Bounds on the charge gap of an acyclic C₉H₁₁ radical in the Pariser–Parr–Pople model

The molecule is C₉H₁₁, with the SMILES [CH2]C(=C)C=CC(=C)C=C. Its nine carbons, numbered in that order, have one π orbital each, and the eight bonds are 1–2–3, 4–5–6–7, 8–9, 2–4 and 6–8. The Hamiltonian is H = −t Σ hᵢⱼ + U Σ nᵢ↑nᵢ↓ + Σ Vᵢⱼ(nᵢ − 1)(nⱼ − 1), where hᵢⱼ = Σσ (c†ᵢσ cⱼσ + h.c.) hops along a bond. Here t = 2.4 eV and U = 11.13 eV. The geometry is idealized as flat, with bonds of 1.4 Å and 120° angles; 1–2–4–5, 2–4–5–6, 4–5–6–8 and 5–6–8–9 are trans. The last sum has each pair of atoms once. At r Å apart, Vᵢⱼ is the Mataga–Nishimoto form U/(1 + Ur/14.4) rounded to 0.01 eV, which at the shortest distances gives 5.35 eV at 1.40 Å, 3.87 eV at 2.425 Å and 3.52 eV at 2.80 Å.

E(N) is the lowest energy of this finite lattice model with N π electrons and any spin. We bound Δ = E(10) + E(8) − 2E(9), the model's ionization energy less its electron affinity.

Bounds are rounded outwards (lower ones down, upper ones up). Differences and percentages come from the printed numbers.

The Hückel levels are ±4.8856, ±4.0577, ±2.1219, ±1.1154 and 0 eV, so nine free electrons leave an open shell, with one in the orbital at 0 eV. Atom by atom, the frontier orbital is (0.71, 0, −0.71, 0, 0, 0, 0, 0, 0) at 0 eV. The interaction alone is least for occupations such as 111111110, 111111111 and 211111111, with 8, 9 and 10 electrons. The graph is bipartite, so particle–hole symmetry gives E(10) = E(8) + 11.13 eV.

energy | N = 8 | N = 9 | N = 10 | second difference
free electrons | −24.3612 | −24.3612 | −24.3612 | 0.0000
least interaction energy | 0 | 0 | 11.13 | 11.13
best determinant found (upper bounds) | −14.801 | −12.807 | −3.671 | 7.142
Lanczos vector (upper bounds) | −16.292 | −14.547 | −5.162 | 7.640

The Lanczos vectors have spins 0, 1/2 and 0. To prove Δ > 0, lower bounds on E(8) and E(10) must add up to more than 2×(−14.547) = −29.094 eV. For each N we minimize ⟨H⟩ over moments for which ⟨A†B⟩ is a positive semidefinite matrix and ⟨A†(Σnᵢ − N)⟩ = 0, and verify the dual solution in interval arithmetic. For N = 9 every multiplet has a member with total Sᶻ = ½, so that is fixed too. Rung 0 draws A and B from 1, cᵢσ, nᵢ, nᵢ↑nᵢ↓, cᵢ↑cᵢ↓ and the spins Sᵢ, and each later rung adds a family, all together with adjoints, spin-rotated images and i ↔ j.

rung | added | most moments | seconds | E(8) ≥ | E(9) ≥ | E(10) ≥ | Δ ≥ | Δ ≤
0 | – | 306 | 0.5 | −24.679 | −24.362 | −13.549 | −9.134 | 27.270
1 | nᵢ↓cᵢ↑ on the 9 atoms | 414 | 0.6 | −19.718 | −16.724 | −8.588 | 0.788 | 11.994
2 | c†ᵢσ cⱼσ′ and cᵢσ cⱼσ′ on the 8 bonds | 901 | 2.6 | −18.081 | −15.342 | −6.951 | 4.062 | 9.230
3 | Sᶻᵢcⱼ↑ + S⁻ᵢcⱼ↓ on the 8 bonds | 1201 | 4.7 | −17.542 | −14.912 | −6.412 | 5.140 | 8.370
4 | nᵢcⱼ↑ on the 8 bonds | 1662 | 11 | −17.398 | −14.840 | −6.268 | 5.428 | 8.226
5 | c†ⱼ↓cᵢ↑cᵢ↓ on the 8 bonds | 2275 | 29 | −17.190 | −14.786 | −6.060 | 5.844 | 8.118

Rung 1 is the first to prove Δ > 0. By the last, nine electrons are favoured over both 8 and 10 for every chemical potential between −14.547 + 17.190 = 2.643 and −6.060 + 14.547 = 8.487 eV. The last brackets on the three energies are 0.898, 0.239 and 0.898 eV wide, which makes that on Δ 2.274 eV wide, or 30% of the trial states' |Δ|.

Rung 5 gives these bounds when it is told less about the sector.

rung 5 with | E(8) ≥ | E(9) ≥ | E(10) ≥ | Δ ≥ | Δ ≤
no condition on Sᶻ | −17.190 | −14.844 | −6.060 | 5.844 | 8.234
only ⟨Σnᵢ⟩ = N | −17.190 | −14.844 | −6.060 | 5.844 | 8.234

These are some of the last rung's uncertified moments, with the trial states' in brackets.

moment | N = 8 | N = 9 | N = 10
⟨n₁⟩ | 0.817 (0.652) | 1.000 (1.000) | 1.183 (1.348)
⟨n₂⟩ | 0.917 (0.865) | 1.000 (1.000) | 1.083 (1.135)
⟨n₃⟩ | 0.826 (0.667) | 1.000 (1.000) | 1.174 (1.333)
⟨n₄⟩ | 0.919 (1.025) | 1.000 (1.000) | 1.081 (0.975)
⟨n₅⟩ | 0.908 (0.892) | 1.000 (1.000) | 1.091 (1.108)
⟨n₆⟩ | 0.903 (0.990) | 1.000 (1.000) | 1.097 (1.010)
⟨n₇⟩ | 0.862 (0.937) | 1.000 (1.000) | 1.138 (1.063)
Σ⟨nᵢ↑nᵢ↓⟩ | 0.858 (0.987) | 1.139 (1.173) | 1.858 (1.987)

For the plain Hubbard model on the same graph, in units of t, rung 5 gives:

model | E(8) | E(9) | E(10) | Δ ≥ | trial Δ | Δ ≤
Hubbard, U = 1t | [−8.496, −8.477] | [−8.247, −8.228] | [−7.496, −7.477] | 0.464 | 0.502 | 0.540
Hubbard, U = 2t | [−7.335, −7.188] | [−6.755, −6.693] | [−5.335, −5.188] | 0.716 | 1.010 | 1.134
Hubbard, U = 4t | [−5.880, −5.575] | [−4.733, −4.598] | [−1.880, −1.575] | 1.436 | 2.046 | 2.316